Classical spins with Kitaev and single-ion terms on the simple cubic lattice, with J₁, J₂, K₂ and A

The infinite simple cubic lattice consists of the integer points (x, y, z), with metric R² = x² + y² + z². Each site has a classical unit vector S in three dimensions, and each pair of class 1 has the energy J₁ S·S′ and each pair of class 2 has the energy J₂ S·S′ + K₂ S_γS′_γ. For the separation (x, y, z) from S to S′, n is the shortest integer vector along it, and γ is the axis on which n vanishes. Each site adds A S_z².

class | R² | example | pairs per site
1 | 1 | (0,0,0) to (1,0,0) | 3
2 | 2 | (0,0,0) to (1,1,0) | 6

Bound the ground-state energy per site, E₀, for (J₁, J₂, K₂, A) = (2, 3, −1, −1), (−2, −1, −2, 2), (−5, 3, 1, 2) and (3, −1, 3, −1).

Lower bounds given as decimals are rounded down. Gaps come from the printed bounds.

The Luttinger–Tisza method relaxes |S| = 1 on every site to ⟨|S|²⟩ = 1 on average. The energy is then a quadratic form in Fourier modes, so E₀ ≥ min λ(k), where λ is the lowest eigenvalue of Λ = ½ Σ M e^(ik·r), summed over the separations r, with M the matrix of a bond S·MS′ (and twice the single-ion matrix at r = 0). Here k·r = ux + vy + wz. The nonzero upper entries are
Λ(x,x) = J₁(cos u + cos v + cos w) + 2J₂(cos u cos v + cos u cos w + cos v cos w) + 2K₂ cos v cos w
Λ(y,y) = J₁(cos u + cos v + cos w) + 2J₂(cos u cos v + cos u cos w + cos v cos w) + 2K₂ cos u cos w
Λ(z,z) = J₁(cos u + cos v + cos w) + 2J₂(cos u cos v + cos u cos w + cos v cos w) + 2K₂ cos u cos v + A

Symmetric points of the zone, with some exact eigenvalues, are:
k₁ = (0°, 0°, 0°): 3J₁ + 6J₂ + 2K₂ (×2), 3J₁ + 6J₂ + 2K₂ + A
k₂ = (180°, 0°, 0°): J₁ − 2J₂ − 2K₂, J₁ − 2J₂ − 2K₂ + A, J₁ − 2J₂ + 2K₂
k₃ = (0°, 0°, 180°): J₁ − 2J₂ − 2K₂ (×2), J₁ − 2J₂ + 2K₂ + A
k₄ = (180°, 180°, 0°): −J₁ − 2J₂ − 2K₂ (×2), 2K₂ + A − J₁ − 2J₂
k₅ = (180°, 0°, 180°): −J₁ − 2J₂ − 2K₂, A − J₁ − 2J₂ − 2K₂, 2K₂ − J₁ − 2J₂
k₆ = (180°, 180°, 180°): 6J₂ + 2K₂ − 3J₁ (×2), 6J₂ + 2K₂ + A − 3J₁

For (2, 3, −1, −1), the largest singular value of M is 2 in class 1 and 3 in class 2, and the single-ion term is at least −1, so term by term E₀ ≥ −3·2 − 6·3 − 1 = −25.
In floating point, λ = 21, −6, −7, −11, −10, 9 at the symmetric points. The least found is −11, at k₄. A grid of N steps along each reciprocal period misses at most B(2π/N)²/8, where B sums bounds on Λ's second derivatives in those phases. With B = 42, the grids N = 8, 64, 8192 (refined only where needed, in interval arithmetic) each have the least λ = −11, and so prove E₀ ≥ −14.3, −11.051, −11.0001, in 0.1 s.
Collinear spins with periods (1,1,1), (1,−1,1), (−1,1,1), pointing along [0,0,−1] at (0,0,0), (0,0,1); [0,0,1] at (1,0,0), (0,1,0), have energies per site, coupling by coupling, of (−2, −6, −2, −1) and E = −11. So −11.0001 ≤ E₀ ≤ −11. Relative to the size of the upper bound, the gaps were 127% (terms) and 0.00091% (Luttinger–Tisza, all from the grid and rounding).

For (−2, −1, −2, 2), the largest singular value of M is 2 in class 1 and 3 in class 2, and the single-ion term is at least 0, so term by term E₀ ≥ −3·2 − 6·3 = −24.
Here λ = −16, −4, −2, 2, 0, −4 at the symmetric points. The least found is −16, at k₁. With B = 30, the grids N = 8, 64, 8192 each have the least λ = −16, and so prove E₀ ≥ −18.4, −16.037, −16.0001.
Parallel spins along (0,−1,0) have energies (−6, −6, −4, 0) and E = −16. So −16.0001 ≤ E₀ ≤ −16. The gaps were 50% (terms) and 0.00063% (Luttinger–Tisza, all from the grid and rounding).

For (−5, 3, 1, 2), the largest singular value of M is 5 in class 1 and 4 in class 2, and the single-ion term is at least 0, so term by term E₀ ≥ −3·5 − 6·4 = −39.
Here λ = 5, −13, −13, −3, −3, 35 at the symmetric points. The least found is −13, at k₂ and k₃. With B = 57, the grids N = 8, 64, 8192 each have the least λ = −13, and so prove E₀ ≥ −17.4, −13.069, −13.0001, in 0.3 s.
Collinear spins with periods (1,0,0), (0,1,0), (0,0,2), pointing along [−1,0,0] at (0,0,0); [1,0,0] at (0,0,1), have energies (−5, −6, −2, 0) and E = −13. So −13.0001 ≤ E₀ ≤ −13. The gaps were 200% (terms) and 0.00077% (Luttinger–Tisza, all from the grid and rounding).

For (3, −1, 3, −1), the largest singular value of M is 3 in class 1 and 2 in class 2, and the single-ion term is at least −1, so term by term E₀ ≥ −3·3 − 6·2 − 1 = −22.
Here λ = 8, −2, −1, −7, −8, −10 at the symmetric points. The least found is −10, at k₆. With B = 27, the grids N = 8, 64, 8192 each have the least λ = −10, and so prove E₀ ≥ −12.1, −10.033, −10.0001, in 0.1 s.
Collinear spins with periods (1,1,0), (1,0,1), (0,1,1), pointing along [0,0,−1] at (0,0,0); [0,0,1] at (1,0,0), have energies (−9, −6, 6, −1) and E = −10. So −10.0001 ≤ E₀ ≤ −10. The gaps were 120% (terms) and 0.0010% (Luttinger–Tisza, all from the grid and rounding).